Temple's inequality for a quadratic-plus-quartic potential on the half-line

(a) A particle on the half-line x > 0, with ψ(0) = 0, has H = −d²/dx² + V with V = x⁴/20 + x² (ħ²/2m = 1). E₀ is its lowest energy. Enclose E₀ from the mean and variance of H in simple states, with a proved bound on the next level.
(b) As in (a), with V = x⁴/10 + x².
(c) As in (a), with V = 2x⁴ + x².

Bounds are rounded outwards (lower ones down, upper ones up), and energy variances are rounded up. Gaps and percentages come from the rounded numbers as printed.

(a) Writing ψ = xf(x) makes f a radial function in 3 dimensions, with ∇²f = f″ + 2f′/x and weight x².

Let E₁ be the next level. The harmonic potential V₀ = 36x²/25 has levels eₙ = (6/5)(4n + 3). Since
  V − V₀ + 1 = x⁴/20 − 11x²/25 + 1 = (1/20)(x² − 22/5)² + 4/125 ≥ 0
min–max gives E₁ ≥ 42/5 − 1 = 37/5.

If E₁ ≥ ρ, then (H − E₀)(H − ρ) ≥ 0, so a state of mean energy η < ρ and variance σ² gives Temple's bounds η − σ²/(ρ − η) ≤ E₀ ≤ η. Take ρ = 37/5.

For f = φ = e^(−9x²/16), (H − 27/8)f = (x⁴/20 − 17x²/64)φ. Averaging over the normalized φ², ⟨xⁿ⁺²⟩/⟨xⁿ⟩ = 4(n + 3)/9, so ⟨x²⟩ = 4/3, ⟨x⁴⟩ = 80/27, ⟨x⁶⟩ = 2240/243 and ⟨x⁸⟩ = 8960/243. Then
  (f, (H − 27/8)f) = ⟨x⁴/20 − 17x²/64⟩ = 4/27 − 17/48 = −89/432
  ‖(H − 27/8)f‖² = ⟨x⁸/400 − 17x⁶/640 + 289x⁴/4096⟩ = 112/1215 − 119/486 + 1445/6912 = 17537/311040
so η = 27/8 − 89/432 = 1369/432 and σ² = 17537/311040 − (89/432)² < 0.014. Thus E₀ ≥ 1369/432 − 0.014/(37/5 − 1369/432) > 3.1656.

So 3.1656 ≤ E₀ ≤ 3.1690, a gap of 0.11% of the zero-point energy. Numerically (uncertified) E₀ ≈ 3.16723. On the same scale the lower bound misses it by 0.051%, and the upper by 0.056%. With the numerical E₁ ≈ 7.770 for ρ, this state would give about 3.16594 (uncertified).

(b) The harmonic potential V₀ = 16x²/9 has levels eₙ = (4/3)(4n + 3). Since
  V − V₀ + 14/9 = x⁴/10 − 7x²/9 + 14/9 = (7/72)(x² − 4)² + x⁴/360 ≥ 0
min–max gives E₁ ≥ 28/3 − 14/9 = 70/9.

Take ρ = 70/9.

For f = φ = e^(−7x²/12), (H − 7/2)f = (x⁴/10 − 13x²/36)φ. Averaging over the normalized φ², ⟨xⁿ⁺²⟩/⟨xⁿ⟩ = 3(n + 3)/7, so ⟨x²⟩ = 9/7, ⟨x⁴⟩ = 135/49, ⟨x⁶⟩ = 405/49 and ⟨x⁸⟩ = 10935/343. Then
  (f, (H − 7/2)f) = ⟨x⁴/10 − 13x²/36⟩ = 27/98 − 13/28 = −37/196
  ‖(H − 7/2)f‖² = ⟨x⁸/100 − 13x⁶/180 + 169x⁴/1296⟩ = 2187/6860 − 117/196 + 845/2352 = 6679/82320
so η = 7/2 − 37/196 = 649/196 and σ² = 6679/82320 − (37/196)² < 0.0455. Thus E₀ ≥ 649/196 − 0.0455/(70/9 − 649/196) > 3.3010.

So 3.3010 ≤ E₀ ≤ 3.3113, a gap of 0.31% of the zero-point energy. Numerically (uncertified) E₀ ≈ 3.30687. On the same scale the lower bound misses it by 0.18%, and the upper by 0.13%. With the numerical E₁ ≈ 8.353 for ρ, this state would give about 3.30220 (uncertified).

(c) The harmonic potential V₀ = 25x²/4 has levels eₙ = (5/2)(4n + 3). Since
  V − V₀ + 7/2 = 2x⁴ − 21x²/4 + 7/2 = 2(x² − 21/16)² + 7/128 ≥ 0
min–max gives E₁ ≥ 35/2 − 7/2 = 14.

Take ρ = 14.

For f = φ = e^(−5x²/4), (H − 15/2)f = (2x⁴ − 21x²/4)φ. Averaging over the normalized φ², ⟨xⁿ⁺²⟩/⟨xⁿ⟩ = (n + 3)/5, so ⟨x²⟩ = 3/5, ⟨x⁴⟩ = 3/5, ⟨x⁶⟩ = 21/25 and ⟨x⁸⟩ = 189/125. Then
  (f, (H − 15/2)f) = ⟨2x⁴ − 21x²/4⟩ = 6/5 − 63/20 = −39/20
  ‖(H − 15/2)f‖² = ⟨4x⁸ − 21x⁶ + 441x⁴/16⟩ = 756/125 − 441/25 + 1323/80 = 9891/2000
so η = 15/2 − 39/20 = 111/20 and σ² = 9891/2000 − (39/20)² = 1143/1000. Thus E₀ ≥ 111/20 − (1143/1000)/(14 − 111/20) = 91509/16900 > 5.414.

So 5.414 ≤ E₀ ≤ 5.550, a gap of 2.5% of the zero-point energy. Numerically (uncertified) E₀ ≈ 5.4758. On the same scale the lower bound misses it by 1.1%, and the upper by 1.4%. With the numerical E₁ ≈ 15.88 for ρ, this state would give about 5.4394 (uncertified).